Freezing one spin at a time: a lower bound for a C₁₁H₁₁ cation with one pentagon in the Hubbard model

The neutral parent is C₁₁H₁₁, with the SMILES [CH2]C(=C)C(=C)C1=CC=CC1=C. Its 11 carbons, numbered in that order, have one π orbital each, and the 11 bonds are 1–2–3, 4–5, 6–7–8–9–10–11, 2–4, 4–6 and 6–10. The Hamiltonian is H = −t Σ hᵢⱼ + U Σ nᵢ↑nᵢ↓, where hᵢⱼ = Σσ (c†ᵢσ cⱼσ + h.c.) hops along a bond. Here t = 1 and U = 2, so energies are in units of t.

We bound E₀, the lowest energy of this finite lattice model with 10 π electrons, from below using only 11×11 matrices.

Bounds are rounded outwards (lower ones down, upper ones up), unless marked “about”. Gaps and percentages come from the printed numbers.

The Hückel levels are −2.326, −1.812, −1 (twice), −0.428, 0, 0.226, 0.811, 1.560, 1.752 and 2.217, so 10 free electrons close a shell below a gap of 0.428. Minimizing the one-body part and the interaction separately gives about −13.13. From above, the best determinant found, which breaks spin symmetry with |n↑ − n↓| up to 0.69, gives −8.629 and a Lanczos vector of spin 0 over 213,444 determinants gives E₀ ≤ −9.230, a correlation energy of 0.601.

Every multiplet has a state with five electrons of each spin. Write H = H↑ + H↓, where H↑ has the up spins' one-body terms and half of the interaction. The down electrons don't move in H↑ (a Falicov–Kimball model), so its minimum is found by freezing them on five atoms, raising those by 1, and filling the lowest five levels. H↓ has the same minimum. There are 462 patterns, in 336 symmetry classes, and all were bounded in interval arithmetic in 0.03 s. These are the lowest eight and the highest two. A bond is cut if just one of its ends holds a frozen electron.

frozen on | equivalent patterns | bonds cut | moving electrons there | energy ≥
{1, 3, 4, 9, 11} | 1 | 8 | 1.12 | −5.1118
{1, 3, 4, 7, 11} | 1 | 8 | 1.13 | −5.0972
{1, 3, 4, 8, 11} | 1 | 8 | 1.16 | −5.0802
{1, 3, 4, 6, 11} | 1 | 7 | 1.17 | −5.0758
{1, 3, 7, 9, 11} | 1 | 7 | 1.15 | −5.0724
{1, 3, 5, 6, 11} | 1 | 7 | 1.17 | −5.0718
{1, 3, 5, 9, 11} | 1 | 6 | 1.19 | −5.0499
{1, 3, 5, 8, 11} | 1 | 6 | 1.19 | −5.0493
{7, 8, 9, 10, 11} | 1 | 2 | not unique | −4.2647
{6, 7, 8, 10, 11} | 1 | 3 | not unique | −4.2573

With {1, 3, 4, 9, 11} frozen, the filled levels are −2.093, −1.414, −0.837, −0.569 and −0.198, and the next is 0.897. Before rounding, the filled levels add up to the table's first energy, so E₀ ≥ 2×(−5.1118) = −10.2236. That closes 75% of the distance from −13.13 to the upper bound and leaves 165% of the correlation energy.

Nothing yet makes the frozen and the moving electrons share one density, as the two spins do at Sᶻ = 0 in any multiplet. Adding Σ wᵢ(nᵢ↑ − nᵢ↓) to H↑ and subtracting it from H↓ leaves H unchanged, and keeps the halves mirror images. A moving electron now pays wᵢ and a frozen one −wᵢ. The table gives mean densities per spin and atom for the pattern above, each rounded on its own, and tuned values of w, with w₁ = 0.

equivalent atoms | frozen | moving | trial state | w
1, 3 | 1 | 0.15 | 0.49 | 0
2 | 0 | 0.65 | 0.50 | 0.17
4 | 1 | 0.32 | 0.45 | 0.13
5 | 0 | 0.77 | 0.44 | 0.06
6 | 0 | 0.61 | 0.43 | 0.11
7 | 0 | 0.55 | 0.43 | 0.13
8 | 0 | 0.66 | 0.46 | 0.16
9 | 1 | 0.33 | 0.43 | 0.12
10 | 0 | 0.64 | 0.47 | 0.2
11 | 1 | 0.16 | 0.40 | 0.07

lowest patterns now | bonds cut | filled levels' sum ≥ | Σw over the pattern | energy ≥
{1, 2, 5, 8, 10} | 8 | −4.2454 | 0.59 | −4.8354
{1, 3, 4, 10, 11} | 7 | −4.4352 | 0.4 | −4.8352
{1, 2, 7, 8, 10} | 7 | −4.1741 | 0.66 | −4.8341
{1, 3, 4, 8, 10} | 10 | −4.3430 | 0.49 | −4.8330
{1, 3, 4, 8, 11} | 8 | −4.4727 | 0.36 | −4.8327
{1, 2, 4, 10, 11} | 5 | −4.2592 | 0.57 | −4.8292

So E₀ ≥ 2×(−4.8354) = −9.6708, and the gap shrinks by 56%, to 73% of the correlation energy. For other U and electron numbers N the same steps give:

U | N | a lowest pattern at w = 0 | bonds cut | E₀ ≥ | with tuned w | E₀ ≤ (determinant)
−4 | 10 | {2, 5, 6, 8, 10} | 10 | −26.957 | −26.664 | −24.798
0.5 | 10 | {1, 3, 4, 9, 11} | 8 | −12.258 | −12.014 | −11.930
4 | 10 | {1, 3, 4, 9, 11} | 8 | −8.437 | −7.810 | −5.822
8 | 10 | {1, 3, 4, 9, 11} | 8 | −6.513 | −6.035 | −3.733
16 | 10 | {1, 3, 5, 9, 11} | 6 | −5.224 | −4.823 | −2.761
2 | 8 | {1, 3, 5, 11} | 4 | −10.958 | −10.033 | −9.201
2 | 12 | {2, 5, 6, 8, 10, 11} | 9 | −8.137 | −7.907 | −6.925